Gap between bands 1 and 2 in the continuum model of graphene twisted by 1°, with a sublattice mass

Write wave vectors in the basis of two unit moiré reciprocal vectors, the second 60° anticlockwise of the first, so that G has integer entries and K = (1/3, 1/3). In one valley and in meV, layer 1 has 300 σ·p + 10 σz with p = k + G + K, and layer 2 has 300 σ·p − 15 σz with p = k + G − K. Tunnelling from 2 to 1 is T = Σ (40 + 120 σ·n) exp(iq·r), over q = (−1/3, −1/3), (2/3, −1/3), (−1/3, 2/3), where n is q's direction turned anticlockwise by 90°. Number the bands in order as …, −1, 1, …, continuing from the bare cones. Bound Δ = min E₂(k) − max E₁(k).

Bounds, including those on ‖W‖ and |k| below, are rounded outwards (lower ones down, upper ones up). Percentages and bounds on Δ come from the printed numbers.

T is 40 times one sum of three phases on its diagonal, and 120 times two others off it, and the three sums' squared sizes add up to 9. So W, which is all of H but the kinetic term, has ‖W‖ ≤ 3√(40² + 120²) + 15 ≤ 395.

H has no lowest level, so a truncated matrix A gives no bound by itself. In the window |E| < 140, and for |k| ≤ 0.578, an omitted wave keeps a margin d = 300(|G ± K| − 0.578) − 395 − 140. If every d is positive, the omitted block of H − E has an inverse between ±1/d, even while W is being switched on. So by the Schur complement, with N states kept, bands 1 and 2 lie between levels N/2 + 1 and N/2 + 2 of A − R and the same levels of A + R, where R = Σ W|p⟩⟨p|W/d over the omitted states. A bound counts only if it falls inside the window. Where a coarse search puts the edges:

states | least d | E₁ at Γ, in A | certified | E₂ at (1/9, −1/18), in A | certified
24 | 300(√(7/3) − 0.578) − 535 ≈ −250 | 22.47 | no bound | 67.62 | no bound
48 | 300(√(13/3) − 0.578) − 535 ≈ −84 | 22.23 | no bound | 66.21 | no bound
108 | 300(√(25/3) − 0.578) − 535 ≈ 158 | 21.943 | [21.928, 21.959] | 66.262 | [66.247, 66.275]

In A, E₁ is too high with 24 or 48 states, and E₂ is too low with 48 states and too high with 24 states. Threefold rotations leave 1/3 of the zone, a polygon with corners Γ = (0, 0), M′ = (1/2, −1/2), M = (0, 1/2), K′ = (2/3, −1/3) and K = (1/3, 1/3).

k | bare cones | E₁ | E₂
Γ | 173, 173 | [21.9, 22.0] | [67.4, 67.6]
M′ | 87, 87 | [7.6, 7.9] | [109.6, 109.9]
K | 0, 173 | [1.2, 1.5] | [113.0, 113.6]
K′ | 0, 173 | [2.4, 2.7] | [113.2, 113.8]

A is affine in k. On a triangle, the top Ritz value of A + R in the centre's states up to band 1 is convex, and so greatest at a corner. Six triangles give E₁ ≤ 42.9:

corners | top Ritz value there
Γ, M, (1/6, 1/6) | 42.9, 19.8, 12.7
Γ, (1/3, −1/6), K | 38.5, 28.5, 29.9
Γ, M′, (1/3, −1/6) | 42.8, 19.8, 12.9
(1/6, 1/6), M, K | 15.1, 13.7, 7.2
(1/3, −1/6), M′, K′ | 15.3, 13.7, 8.3
(1/3, −1/6), K′, K | 18.6, 16.5, 32.1

For E₂, add to A − R a large multiple of the projector on the centre's states up to band 1. By its rank, the least eigenvalue is still at most the level that bounds E₂. That is concave, and so least at a corner. Six triangles give E₂ ≥ 41.2:

corners | least eigenvalue there
Γ, M, (1/6, 1/6) | 42.7, 100.2, 80.8
Γ, (1/3, −1/6), K | 41.2, 63.1, 95.2
Γ, M′, (1/3, −1/6) | 42.7, 100.2, 80.8
(1/6, 1/6), M, K | 80.6, 103.5, 109.2
(1/3, −1/6), M′, K′ | 80.6, 103.5, 109.3
(1/3, −1/6), K′, K | 72.6, 101.2, 87.3

Conversely, E₁ ≥ 21.928 at Γ and E₂ ≤ 65.286 at (5/64, 0), found by the bisection below, so Δ ≤ 43.358. The slack is the distance to that, as a share of its size. Now bisect the worst cell repeatedly, each half keeping its parent's bound if that is better.

triangles | max E₁ ≤ | min E₂ ≥ | Δ ≥ | slack | time
6 + 6 | 42.9 | 41.2 | −1.7 | 104% | 0.2 s
24 + 24 | 24.6 | 64.0 | 39.4 | 9.1% | 1.0 s
100 + 100 | 21.959 | 65.246 | 43.287 | 0.16% | 4.3 s

So 43.287 ≤ Δ ≤ 43.358 meV. Discarding the cells whose bounds rule them out puts the maximum within 0.037 of Γ and the minimum within 0.051 of (5/64, 0), up to symmetry.